Ranking 4 shapes of H₆⁵⁺

Shape I: Sites 1–6 are fixed at (0,2,0), (1,0,1), (1,1,0), (1,3,0), (2,2,0) and (3,2,1), in units of 3.5/√2.
Shape II: Sites 1–6 are fixed at (0,0,0), (1,0,1), (2,0,0), (2,1,1), (3,0,1) and (4,1,1), in units of 3.5/√2.
Shape III: Sites 1–6 are fixed at (0,0,2), (0,1,1), (1,1,0), (1,1,2), (1,2,1) and (2,2,2), in units of 3.5/√2.
Shape IV: Sites 1–6 are fixed at (0,0,0), (0,2,0), (1,1,0), (2,1,1), (3,0,1) and (3,2,1), in units of 3.5/√2.
Each site holds a proton. An electron in ℝ³ has H = −½Δ − Σ Zᵢ/rᵢ in atomic units, Zᵢ being the 6 charges and rᵢ its distances to them. How do I, II, III and IV rank by the ground energy E, and by E + U with the nuclear repulsion U?

Bounds are rounded outwards (lower ones down, upper ones up). Differences and the percentage come from the printed bounds.

First, each one's point group, its repulsion, and the upper bound from an atomic orbital exp(−Zᵢrᵢ) on the best site:
I (Cs): U = 6/3.5 + 2/√24.5 + 4/√36.75 + 1/7 + 2/√61.25 is in [3.1765, 3.1766]. Site 3 feels the potential 3/3.5 + 1/4.95 + 1/6.06 ≈ 1.22, and gives E ≤ −1.72.
II (C₂): U = 7/3.5 + 3/√24.5 + 2/√36.75 + 2/√61.25 + 1/10.5 is in [3.2867, 3.2868]. Site 3 is as in I.
III (Cs): U = 9/3.5 + 1/√24.5 + 4/√36.75 + 1/7 is in [3.5761, 3.5762]. Site 4 feels the potential 4/3.5 + 1/4.95 ≈ 1.34, and gives E ≤ −1.84.
IV (C₂h): U = 5/3.5 + 2/√24.5 + 4/√36.75 + 2/√61.25 + 2/√85.75 is in [2.9639, 2.9640]. Site 3 feels the potential 3/3.5 + 2/6.06 ≈ 1.19, and gives E ≤ −1.68.

By Lieb's monotonicity theorem, E can't fall if none of the 15 distances shrinks.
E(III) ≤ E(I): sending III's sites 1–6 to I's 2, 1, 4, 3, 5, 6 stretches R₁₂ from 3.5 to 6.06, R₁₃ from 6.06 to 7.83, R₂₅ from 3.5 to 4.95, R₂₆ from 6.06 to 7.83 and R₄₆ from 3.5 to 6.06.

Write E = −k²/2. Relative to −½Δ + k²/2, each k/rᵢ has the eigenvalue 1/n on the nth shell of Sturmians (hydrogen orbitals with exponent k) about its site. Raising these to 1/(N+1) past shell N can only strengthen the attraction, and dropping them only weaken it, so finite matrices enclose E (Birman–Schwinger). The table has these enclosures, and how many of the 6 pairs they order.
N | I | II | III | IV | by E | by E+U | time
2 | [−3.56, −0.92] | [−3.57, −0.99] | [−3.57, −1.03] | [−3.56, −0.86] | 0 | 0 | 40 ms
4 | [−2.11, −1.44] | [−2.15, −1.51] | [−2.18, −1.65] | [−2.09, −1.32] | 0 | 0 | 50 ms
6 | [−1.88, −1.71] | [−1.94, −1.75] | [−2.02, −1.91] | [−1.83, −1.60] | 2 | 3 | 0.1 s
8 | [−1.839, −1.786] | [−1.902, −1.849] | [−1.995, −1.959] | [−1.773, −1.700] | 6 | 5 | 0.6 s
10 | [−1.829, −1.803] | [−1.892, −1.867] | [−1.988, −1.970] | [−1.759, −1.726] | 6 | 6 | 2.3 s

With the best bounds above, the differences in E are II − III in [0.078, 0.121], I − II in [0.038, 0.089] and IV − I in [0.044, 0.103]. So III < II < I < IV. The widest enclosure is 16% of the least difference between III and IV, 0.211. The differences in E + U are I − IV in [0.109, 0.169], II − I in [0.021, 0.073] and III − II in [0.168, 0.212]. So IV < I < II < III.